Weighted cluster bounds for the Hubbard model with correlated hopping on the honeycomb lattice with second-neighbour bonds at n = 1

Spin-½ electrons move on an infinite two-dimensional lattice with sites A and B in each cell. Each cell's bonds, with the far end's cell offset in brackets, are of two types:
  α (first neighbours): A–B, B–A(1,0), B–A(0,1), with t = 1, κ = 0.6
  β (second neighbours): A–A(1,0), B–B(1,0), A–A(0,1), B–B(0,1), A–A(1,−1), B–B(1,−1), with t = −0.2, κ = −0.12
Each site has nine bonds.

  H = Σ_bonds [−t T_ij + κ(X_ij + X_ji)] + Σ_sites U d_i,

with T_ij = Σ_σ (c†_iσ c_jσ + h.c.), n_i = n_i↑ + n_i↓, d_i = n_i↑ n_i↓ and X_ij = Σ_σ (c†_iσ c_jσ + h.c.) n_i,−σ. Here U = 10. There is n = 1 electron per site, and e is the ground-state energy per site. How well do clusters of 2 to 8 sites bound e from below?

Bounds are rounded outwards (lower ones down, upper ones up), and levels are rounded down unless marked “about”. Unless stated otherwise, gaps and percentages come from the printed numbers.

Single bonds. Sharing each site's terms equally among its bonds writes H − μ Σ n_i, with μ = 6, as a sum of two-site operators h.
  α, 3 per cell: h = −T_12 + 0.6(X_12 + X_21) + (10/9)(d_1 + d_2) − (2/3)(n_1 + n_2). Its covalent and even ionic singlets form [[−4/3, −0.8], [−0.8, −2/9]]. With N = 0 to 4 electrons the lowest levels are 0, −5/3, −7/9 − (1/45)√1921 ≥ −1.7518, −49/45 and −4/9.
  β, 6 per cell: h = 0.2 T_12 − 0.12(X_12 + X_21) + (10/9)(d_1 + d_2) − (2/3)(n_1 + n_2). Its covalent and even ionic singlets form [[−4/3, 0.16], [0.16, −2/9]]. The levels are 0, −13/15, −1.3560, −209/225 and −4/9.
A cell has ⟨Σ n_i⟩ = 2, so e ≥ [3 × (−1.7518) + 6 × (−1.356) + 6 × 2]/2 = −0.6957.

Upper bounds come from trial states. Uncorrelated sites, filled at random so as to minimize just the on-site terms, have energy 0. A Hartree–Fock state (local spins up to 0.49, hardly any net spin) gives e ≤ −0.0503. Separate strips holding 13/18 of the bonds, in matrix-product states of bond dimension 120, give e ≤ −0.0534. A gap is the distance from a lower bound to −0.0534, relative to the energy 0.0534 gained over the uncorrelated sites.

Anderson's clusters. Averaging a ground state over the lattice's symmetries keeps its energy and gives equivalent terms equal means. All sites are equivalent. So if a cluster operator h has the same total coefficient, for each type of term, as one cell of H − μ Σ n_i, then 2e − 2μ = ⟨h⟩, which is at least the lowest level λ of h over all sectors of particle number and Sᶻ. Each bound has its own best μ, and a cluster's means refer to a mixture of the lowest states of h with the right density. The table gives the lower bound on e when each total is shared equally, and when the shares are optimized. Sites are named by position, so B10 is site B of cell (1,0).
row | sites | shape | bonds | largest sector | equal weights | optimized | gap | seconds
(a) | A00 B00 A01 | triangle | 2α 1β | 9 | −0.1749 | −0.1574 | 195% | <0.1
(b) | A00 B00 A01 A10 | complete graph | 3α 3β | 36 | −0.1374 | −0.1087 | 104% | 0.1
(c) | A01 B01 A10 B10 A11 | four triangles | 4α 4β | 100 | −0.1402 | −0.1119 | 110% | 0.3
(d) | A00 B00 A01 B01 A10 | five triangles | 4α 4β | 100 | −0.1395 | −0.0830 | 55% | 0.8
(e) | B00 A01 B01 A10 B10 A11 | eight triangles | 6α 6β | 400 | −0.1109 | −0.1109 | 108% | 0.2
(f) | A01 B01 A02 B10 A11 B11 | eight triangles | 5α 6β | 400 | −0.1261 | −0.0741 | 39% | 0.7
(g) | A00 B00 A01 B01 A10 B10 A11 | eleven triangles | 7α 8β | 1225 | −0.1061 | −0.0773 | 45% | 10
(h) | A01 B01 A02 B02 B10 A11 B11 | ten triangles | 6α 8β | 1225 | −0.1266 | −0.0723 | 35% | 52
(i) | A01 B01 A02 B02 B10 A11 B11 A12 | 14 triangles | 8α 10β | 4900 | −0.1067 | −0.0718 | 34% | 45
(j) | A01 B01 A02 A10 B10 A11 B11 A20 | 13 triangles | 7α 10β | 4900 | −0.1193 | −0.0692 | 30% | 61
With equal weights (c), (d), (h), (i) and (j) each lose to some smaller cluster. Optimized, (d) with 5 sites beats every equal-weight row. At equal size, optimized (f) beats (e), (h) beats (g) and (j) beats (i) despite having fewer bonds.

Number the sites as listed, from 1. Row (a) has bonds α 12 23, β 13. Its optimized weights, at μ = 4.69, round to
  h = −3(T_12 + T_23)/2 + 1.2 T_13 + 1.39(X_12 + X_32)/2 + 2.21(X_21 + X_23)/2 − 1.44(X_13 + X_31)/2 + 10.35(d_1 + d_3)/2 + 9.65 d_2 − 3.19(n_1 + n_3)/2 − 6.19 n_2.
With 0, 1, 2, … electrons the lowest levels are about 0.00, −6.88, −9.679, −9.695, −6.41, −2.59, 1.24. The proved minimum gives e ≥ [−9.6949 + 4.69 × 2]/2 ≥ −0.1575. A separate certificate, not shown, has less rounded coefficients, and its own minimum over all particle numbers gives −0.1574.

Row (b) has bonds α 12 23 24, β 13 14 34. Its optimized weights, at μ = 6.66, round to
  h = −3(T_12 + T_23 + T_24)/3 + 1.2(T_13 + T_14 + T_34)/3 + 0.67(X_12 + X_32 + X_42)/3 + 2.93(X_21 + X_23 + X_24)/3 − 1.44(X_13 + X_14 + X_31 + X_34 + X_41 + X_43)/6 + 9.36(d_1 + d_3 + d_4)/3 + 10.64 d_2 − 2.57(n_1 + n_3 + n_4)/3 − 10.75 n_2.
The levels are about 0.00, −11.02, −12.28, −13.537, −13.537, −13.533, −11.33, −8.98, −6.64. The proved minimum gives e ≥ [−13.5374 + 6.66 × 2]/2 = −0.1087.

Row (d) has bonds α 12 23 25 34, β 13 15 24 35. Its optimized weights, at μ = 7.36, round to
  h = −1.79(T_12 + T_25)/2 − 0.93 T_23 − 0.28 T_34 + 0.36(T_13 + T_35)/2 + 0.15 T_15 + 0.69 T_24 + 0.7(X_12 + X_52)/2 + 1.48(X_21 + X_25)/2 + 0.72 X_23 + 0.29 X_32 + 0.2 X_34 + 0.21 X_43 − 0.18(X_13 + X_53)/2 − 0.22(X_15 + X_51)/2 − 0.56 X_24 − 0.14(X_31 + X_35)/2 − 0.34 X_42 + 1.7(d_1 + d_5)/2 + 14.8 d_2 + 3.38 d_3 + 0.12 d_4 − 0.88(n_1 + n_5)/2 − 12.1 n_2 − 1.63 n_3 − 0.11 n_4.
The levels are about 0.00, −12.35, −14.04, −14.63, −14.885, −14.887, −14.885, −14.51, −14.02, −12.19, −9.44. The proved minimum gives e ≥ [−14.8871 + 7.36 × 2]/2 ≥ −0.0836. A separate certificate with less rounded coefficients gives −0.0830.

Row (f) has bonds α 12 23 25 45 56, β 13 15 24 26 35 46. In its certificate, at μ = 8.736, h is the sum over rows of the coefficient times the average of the operators.
operators | equal share | mean at equal shares (uncertified) | optimized coefficient, rounded
T_ij on α bonds, total −3:
  T_12, T_23, T_45, T_56 | 4/5 | 0.43 | −1.804
  T_25 | 1/5 | 0.30 | −1.196
T_ij on β bonds, total 1.2:
  T_13, T_46 | 1/3 | 0.00 | 0.368
  T_15, T_24, T_26, T_35 | 2/3 | −0.01 | 0.832
d_i, total 20:
  d_1, d_3, d_4, d_6 | 2/3 | 0.01 | 1.654
  d_2, d_5 | 1/3 | 0.02 | 18.346
X_ij on α bonds, total 3.6:
  X_12, X_32, X_45, X_65 | 2/5 | 0.22 | 0.413
  X_21, X_23, X_54, X_56 | 2/5 | 0.22 | 1.645
  X_25, X_52 | 1/5 | 0.15 | 1.542
X_ij on β bonds, total −1.44:
  X_13, X_31, X_46, X_64 | 1/3 | 0.02 | −0.622
  X_15, X_35, X_42, X_62 | 1/3 | 0.01 | −0.052
  X_24, X_26, X_51, X_53 | 1/3 | 0.02 | −0.766
n_i, total −17.472:
  n_1, n_3, n_4, n_6 | 2/3 | 1.00 | −0.82
  n_2, n_5 | 1/3 | 1.00 | −16.652
The levels are about 0.00, −9.53, −16.83, −17.22, −17.607, −17.619, −17.620, −17.53, −17.41, −17.08, −16.74, −16.15, −14.94. The proved minimum gives e ≥ [−17.6201 + 8.736 × 2]/2 ≥ −0.0741. Equal weights let ⟨T_12⟩ exceed ⟨T_25⟩ by 0.13, and the optimum brings both to about 0.24.

Reweighting (f) gains 0.0520, or 72% of its gap at equal weights. By the unrounded bounds of separate runs, reweighting only d_i gives 10% of that gain, only X_ij gives 3%, only T_ij gives 2% and only n_i gives under 1%. Reweighting all but d_i gives 5%, all but X_ij gives 99%, all but T_ij gives 98% and all but n_i gives 82%.

The gap 0.0207 of (f) splits among the terms of H by the difference of their uncertified means:
term | coefficient per site | mean in the bound | in the best trial state | part of the gap
T_ij on α bonds | −1.5 | 0.2407 | 0.1751 | 0.0984
T_ij on β bonds | 0.6 | −0.0108 | −0.0038 | 0.0042
d_i | 10 | 0.0083 | 0.0055 | −0.0280
X_ij on α bonds | 1.8 | 0.1200 | 0.0874 | −0.0587
X_ij on β bonds | −0.72 | 0.0076 | 0.0009 | 0.0048

Result: −0.0692 ≤ e ≤ −0.0534, a gap of 30%. The lower bound comes from row (j), by a separate certificate that is not shown. The best mean-field energy found, −0.0503, is too high by 0.0031 to 0.0189.